Casimir inequalities for a spin-(½, ½, 3/2) Heisenberg strip with three sites, one triangle and one pendant spin per cell

Each cell n ∈ ℤ has spins aₙ, bₙ and cₙ of lengths ½, ½ and 3/2 (ħ = 1), and

H = Σₙ [2 (aₙ·bₙ + aₙ·aₙ₊₁) + aₙ·cₙ + cₙ·aₙ₊₁].

Bound the ground-state energy per cell, e, in exact rationals by adding angular momenta.

Bounds and percentage ranges are rounded outwards (lower ends down, upper ends up), but a fraction's decimal after ≈ is rounded to the nearest. The gap and percentages come from the printed bounds.

Averaged over n, let x = ⟨aₙ·bₙ⟩, y = ⟨aₙ·cₙ + cₙ·aₙ₊₁⟩/2 and z = ⟨aₙ·aₙ₊₁⟩, so that e = 2x + 2y + 2z. A block here is two groups of spins, with one coupling inside each and one between them. The pairs in a group of total length A add up to [A(A + 1) − Σs(s + 1)]/2, and groups of lengths A ≥ B have a scalar product in [−B(A + 1), AB]. A block's lowest level, averaged over its images under the lattice's symmetries, is a linear inequality on the means, and a linear program combines these.

Single bonds give x ≥ −3/4, y ≥ −5/4 and z ≥ −3/4, so e ≥ −3/2 − 5/2 − 3/2 = −11/2 = −5.5.

Blocks of three spins:
- a₁·(b₁ + c₁) ≥ −½×(2 + 1), so x + y ≥ −3/2 (the last optimum had −2).
- With a₁ + a₂ of length 0 or 1, 2 c₁·(a₁ + a₂) + 5 a₁·a₂ is at least 0 − 15/4 = −15/4 or −5 + 5/4 = −15/4, so 4y + 5z ≥ −15/4 (was −35/4).
Then e = (8/5)x + (2/5)(x + y) + (2/5)(4y + 5z) ≥ −6/5 − 3/5 − 3/2 = −33/10 = −3.3. An optimal point is x = −3/4, y = −3/4, z = −3/20. Such blocks of four, five or six gain nothing in x, y and z alone.

Bring in the uncoupled p = ⟨aₙ·bₙ₊₁ + bₙ·aₙ₊₁⟩/2, which must cancel in the end:
- With a₁ + a₂ of length 0 or 1, (a₁ + a₂)·(b₁ + c₁) + 3 a₁·a₂ is at least 0 − 9/4 = −9/4 or −3 + 3/4 = −9/4, so x + 2y + 3z + p ≥ −9/4.
- With a₁ + a₂ of length 0 or 1, 2 (a₁ + a₂)·(b₁ + c₁ + b₂) + 7 a₁·a₂ is at least 0 − 21/4 = −21/4 or −7 + 7/4 = −21/4, so 4x + 4y + 7z + 4p ≥ −21/4.
- With a₁ + b₁ of length 0 or 1, −2 a₂·(a₁ + b₁) + a₁·b₁ is at least 0 − 3/4 = −3/4 or −1 + 1/4 = −3/4, so x − 2z − 2p ≥ −3/4.
- b₁·a₂ ≤ ½×½, so p ≤ 1/4.
Then e = (3/5)(x + 2y + 3z + p) + (1/5)(4x + 4y + 7z + 4p) + (3/5)(x − 2z − 2p) − (1/5)p ≥ −27/20 − 21/20 − 9/20 − 1/20 = −29/10 = −2.9. An optimal point is x = −11/20, y = −3/4, z = −3/20, p = 1/4.

Bring in the uncoupled q = ⟨bₙ·cₙ + cₙ·bₙ₊₁⟩/2, which must cancel in the end:
- With b₁ + c₁ + a₂ of length ½, 3/2 or 5/2, 5 a₁·(b₁ + c₁ + a₂) + b₁·c₁ + b₁·a₂ + c₁·a₂ is at least −15/4 − 9/4 = −6, −25/4 − 3/4 = −7 or −35/4 + 7/4 = −7, so 5x + 6y + 5z + p + q ≥ −7.
- With c₁ + a₂ of length 1 or 2, −4 b₁·(c₁ + a₂) + c₁·a₂ is at least −2 − 5/4 = −13/4 or −4 + 3/4 = −13/4, so y − 4p − 4q ≥ −13/4.
Then e = (2/9)(4x + 4y + 7z + 4p) + (8/45)(5x + 6y + 5z + p + q) + (2/9)(x − 2z − 2p) + (2/45)(y − 4p − 4q) − (4/9)p ≥ −7/6 − 56/45 − 1/6 − 13/90 − 1/9 = −17/6 ≈ −2.8333. An optimal point is x = −23/36, y = −7/12, z = −7/36, p = 1/4, q = 5/12.

All two-group blocks of up to six among seven consecutive spins (ordered a₁, b₁, c₁, a₂, …), with 13 unknowns, give e ≥ −2.8096 from 11 inequalities, a separate certificate that is not printed. The uncoupled p and q were picked with hindsight, by trying subsets of the means in this program's certificate.

From above, take products of blocks in which two groups at full length are coupled to their least total spin. The projection theorem gives the moments, and a bond between blocks has their product. Periods of 1, 2 and 3 cells were searched.
- Single spins, repeated every cell: point a₁ up and b₁, c₁ down. Then x = −1/4, y = −3/4 and z = 1/4, so e ≤ −3/2 = −1.5.
- Pairs, repeated every two cells: couple a₂ with b₂ to a singlet, so that ⟨a₂·b₂⟩ = −3/4; point a₁ up and b₁, c₁, c₂ down. Then x = (−1/4 − 3/4)/2 = −1/2, y = (2×0 − 2×3/4)/4 = −3/8 and z = 0, so e ≤ −7/4 = −1.75.
- Up to five spins, repeated every cell: couple b₁ + c₁ (spin 2) with a₁ to total spin 3/2, pointing up, so that ⟨a₁·b₁⟩ = −3/8, ⟨a₁·c₁⟩ = −9/8, ⟨bᶻ₁⟩ = 9/20, ⟨cᶻ₁⟩ = 27/20 and ⟨aᶻ₁⟩ = −3/10. Then x = −3/8, y = (−81/200 − 9/8)/2 = −153/200 and z = 9/100, so e ≤ −21/10 = −2.1.

Numerically, locally translation-invariant density matrices on 9 spins certify e ≥ −2.3979 (2 s for the best cluster tried), and a matrix-product state of bond dimension 32 certifies e ≤ −2.3937 (1 s). The gap between the rational bounds −2.8096 (from all two-group blocks) and −21/10 is 0.7096, about 30% of |e| ≈ 2.3937. By the numerical bounds, the rational lower bound's own error is 58 to 59% of that gap.

The matrix-product state has x = −0.5371, y = −0.6874, z = 0.0276, p = −0.0371 and q = 0.5944 (uncertified). Its excess over −17/6 is the sum of each inequality's slack times its multiplier:

inequality | slack | multiplier | product
4x + 4y + 7z + 4p ≥ −21/4 | 0.3968 | 2/9 | 0.0882
5x + 6y + 5z + p + q ≥ −7 | 0.8854 | 8/45 | 0.1574
x − 2z − 2p ≥ −3/4 | 0.2319 | 2/9 | 0.0515
y − 4p − 4q ≥ −13/4 | 0.3334 | 2/45 | 0.0148
p ≤ 1/4 | 0.2871 | 4/9 | 0.1276

These products, from the rounded means, add up to 0.4395.

With coupling J on the x and z bonds, e = Jx + 2y + Jz. Keep to coupled pairs. Other blocks then matter too:
- a₂·(c₁ + c₂) ≥ −½×(3 + 1), so y ≥ −1.
- a₂·(c₁ + b₂ + c₂) ≥ −½×(7/2 + 1), so x + 2y ≥ −9/4.
- a₁·(b₁ + a₂) ≥ −½×(1 + 1), so x + z ≥ −1.

J | optimal x, y, z | e ≥
0 to 5/7 | −1/4, −1, 1/20 | −2 − (1/5)J
5/7 to 5/2 | −3/4, −3/4, −3/20 | −3/2 − (9/10)J
5/2 to 4 | −3/4, −5/8, −1/4 | −5/4 − J